Density-matrix bounds for the diazomethane radical cation (H₂CNN⁺) as the N1–N2 bond stretches, (9e, 8o)

The model geometry is planar C2v, with these bond lengths in Å: C–N1 1.33; N1–N2 1.12; each C–H 1.09. Angles: C–N1–N2 180°, H1–C–N1 117°. From there N1–N2 is set to r = 1, 1.12, 1.3, 1.6, 1.9 and 2.2 Å, the pieces moving rigidly. At each point H is the Coulomb Hamiltonian of 9 electrons in the 8 natural orbitals of a ²B₁ CASSCF/cc-pVDZ solution, with 6 inner orbitals (5 a₁, 1 b₂) kept full. This finite model is defined by its integrals in double precision, and its lower bounds say nothing about the continuum.

Orbitals at 1.12 Å (C2v labels; main atomic weights):
1 (a₁): mainly s; N2 2s 78%, N1 2p 16%
2 (a₁): σ(N1–N2); N2 2p 60%, N1 2p 22%
3 (b₁): π(N1–N2); N1 2p 58%, N2 2p 36%
4 (b₂): in-plane π(N1–N2); N1 2p 55%, N2 2p 43%
5 (b₁): nonbonding π; C 2p 78%, N2 2p 20%
6 (b₂): in-plane π*(N1–N2); N2 2p 56%, N1 2p 41%
7 (b₁): π*(C–N1, N1–N2); N2 2p 42%, N1 2p 40%
8 (a₁): σ*(N1–N2); N2 2p 34%, N1 2s 28%, N1 2p 17%

E(r) is H's lowest doublet eigenvalue, in millihartree (mEh) from −147.572 hartree. The correlation energy will mean its depth below Φ, the high-spin determinant of these orbitals with most weight in that state. How do the lower bounds hold up along this path, and what do they prove about its shape?

Energy bounds are rounded outwards (lower ones down, upper ones up). The gaps and percentages that follow come from the printed numbers.

⟨H⟩ is linear in the one- and two-electron density matrices (the moments), so its minimum under conditions that every state obeys is a lower bound, here certified in interval arithmetic. The minimizing moments are called the optimum. With annihilators a, occupations n = a†a and their total N, ⟨B†B⟩ ≥ 0 for any linear combination B of monomials aa (D), a†a† (Q) or a†a (G). For aaa (T1) or a†aa (T2), the three-electron terms cancel in ⟨B†B + BB†⟩ ≥ 0. With S_z = S = 1/2, the sum rules are ⟨X(N↑ − 5)⟩ = ⟨X(N↓ − 4)⟩ = ⟨XS₊⟩ = 0 for X = 1 or a†a.

Full CI gives the trial state Ψ (²B₁), which is numerically exact, so the gaps below are the lower bounds' own slack.
r | natural occupations | weight of Φ | correlation energy | E ≤
1 Å | 1.99 1.99 1.96 1.95 1.00 0.05 0.05 0.01 | 0.94 | 127 | −107.116
1.12 Å | 1.99 1.98 1.94 1.93 1.00 0.07 0.07 0.02 | 0.91 | 156 | −156.206
1.3 Å | 1.99 1.96 1.90 1.88 1.00 0.12 0.10 0.04 | 0.85 | 199 | −111.442
1.6 Å | 1.99 1.92 1.89 1.67 1.00 0.33 0.11 0.08 | 0.72 | 226 | −9.30
1.9 Å | 1.99 1.89 1.87 1.39 1.00 0.61 0.14 0.11 | 0.53 | 283 | 50.04
2.2 Å | 1.99 1.88 1.79 1.21 1.00 0.79 0.21 0.12 | 0.40 | 343 | 89.42
At 1.9 Å and 2.2 Å, Φ is a poor reference. It may lie well above the Hartree–Fock determinant, which would make the relative gaps there look smaller.

Lower bounds, with each gap as a share of the correlation energy:
r | DQ | DQG | DQG+T1 | DQG+T1+T2
1 Å | −774 (525%) | −117.07 (7.8%) | −112.09 (3.9%) | −107.731 (0.48%)
1.12 Å | −1055 (576%) | −170.03 (8.9%) | −163.54 (4.7%) | −157.270 (0.68%)
1.3 Å | −1393 (644%) | −132.7 (11%) | −123.20 (5.9%) | −113.307 (0.94%)
1.6 Å | −1877 (826%) | −37.3 (12%) | −24.43 (6.7%) | −11.96 (1.2%)
1.9 Å | −2194 (793%) | 21.1 (10%) | 35.27 (5.2%) | 47.35 (0.95%)
2.2 Å | −2417 (731%) | 57.4 (9.3%) | 74.53 (4.3%) | 86.69 (0.80%)
mean seconds | 0.7 | 1.2 | 2.3 | 14

Next is the DQG optimum, uncertified. An eigenvalue is the least value of a condition's mean square over B with coefficients of norm 1 (– if above −10⁻⁵).
r | DQG gap | largest difference from Ψ's occupations | T1 eigenvalue | T2 eigenvalue | gap closed by T1
1 Å | 9.954 | 0.0082 | −0.0053 | −0.0077 | 50%
1.12 Å | 13.824 | 0.015 | −0.0077 | −0.013 | 47%
1.3 Å | 21.258 | 0.028 | −0.016 | −0.026 | 45%
1.6 Å | 28.0 | 0.017 | −0.023 | −0.034 | 46%
1.9 Å | 28.94 | 0.029 | −0.028 | −0.038 | 49%
2.2 Å | 32.02 | 0.062 | −0.039 | −0.055 | 53%

At 1.12 Å, Ψ has the leading weights |22221000⟩ 0.915, |22201200⟩ 0.016, |22111110⟩ 0.015 (digits are occupations of that point's natural orbitals, in order). The DQG optimum violates T1, for example on orbitals 3 [π(N1–N2)], 5 [nonbonding π] and 7 [π*(C–N1, N1–N2)]. For B = a₇↓a₅↓a₃↓ (braces are anticommutators), {B†, B} = n₃↓n₅↓n₇↓ + (1−n₃↓)(1−n₅↓)(1−n₇↓) = 1 − n₃↓ − n₅↓ − n₇↓ + n₃↓n₅↓ + n₃↓n₇↓ + n₅↓n₇↓ has the mean 0.001 in Ψ, but −0.002 in that optimum. Alone, this inequality gives E ≥ −169.98, closing 0.4% of the gap.

That optimum also violates T2, for example on orbitals 3 [π(N1–N2)], 5 [nonbonding π] and 7 [π*(C–N1, N1–N2)]. Take B₁ = a†₅↑a₅↓a₃↓ and B₂ = a†₅↑a₇↓a₃↓.
rounded mean of | Ψ | DQG
{B₁†, B₁} = n₃↓(1−n₅↑)n₅↓ + (1−n₃↓)n₅↑(1−n₅↓) = n₅↑ − n₃↓n₅↑ + n₃↓n₅↓ − n₅↑n₅↓ | 0.0247 | 0.0219
{B₂†, B₂} = n₃↓(1−n₅↑)n₇↓ + (1−n₃↓)n₅↑(1−n₇↓) | 0.0058 | 0.0015
{B₁†, B₂} = [n₃↓(1−n₅↑) − (1−n₃↓)n₅↑]a†₅↓a₇↓ = (n₃↓ − n₅↑)a†₅↓a₇↓ | 0.0079 | 0.0094
In the last column the cross term's size exceeds the Cauchy–Schwarz limit √(0.0219×0.0015) = 0.0057. For B = B₁ − 2B₂, ⟨B†B + BB†⟩ = 0.0219 + 4×0.0015 − 4×0.0094 = −0.0097, against 0.0163 in Ψ. Alone, this 2×2 block gives E ≥ −170.00, closing 0.2% of the gap.

At 2.2 Å, where the DQG gap is largest in mEh, Ψ has the leading weights |22221000⟩ 0.402, |22201200⟩ 0.214, |22211100⟩ 0.176. The DQG optimum violates T2, for example on orbitals 3 [σ(N1–N2)] and 5 [N2 2pπ]. For B = a†₃↑a₅↓a₅↑, {B†, B} = (1−n₃↑)n₅↑n₅↓ + n₃↑(1−n₅↑)(1−n₅↓) = n₃↑ − n₃↑n₅↑ − n₃↑n₅↓ + n₅↑n₅↓ has the mean 0.001 in Ψ, but −0.018 in that optimum. Alone, this inequality gives E ≥ 57.6, closing 0.6% of the gap.

That optimum also violates T1, for example on orbitals 5 [N2 2pπ] and 7 [σ*(N1–N2)]. For B = a₇↑a₅↓a₅↑, {B†, B} = n₅↑n₅↓n₇↑ + (1−n₅↑)(1−n₅↓)(1−n₇↑) = 1 − n₅↑ − n₅↓ − n₇↑ + n₅↑n₅↓ + n₅↑n₇↑ + n₅↓n₇↑ has the mean 0.001 in Ψ, but −0.017 in that optimum. Alone, this inequality gains next to nothing.

One point's lower bound and another's upper bound enclose E(2.2 Å) − E(1.12 Å), which the trial energies put at 245.626.
conditions | at least | at most | width over that
DQG | 57.4 − (−156.206) = 213.606 | 89.42 − (−170.03) = 259.45 | 19%
DQG+T1 | 74.53 − (−156.206) = 230.736 | 89.42 − (−163.54) = 252.96 | 9.0%
DQG+T1+T2 | 86.69 − (−156.206) = 242.896 | 89.42 − (−157.270) = 246.69 | 1.5%
DQG proves that 1.12 Å is the lowest of these points in this orbital space, whereas DQ cannot rule out 1 Å, 1.3 Å, 1.6 Å, 1.9 Å or 2.2 Å.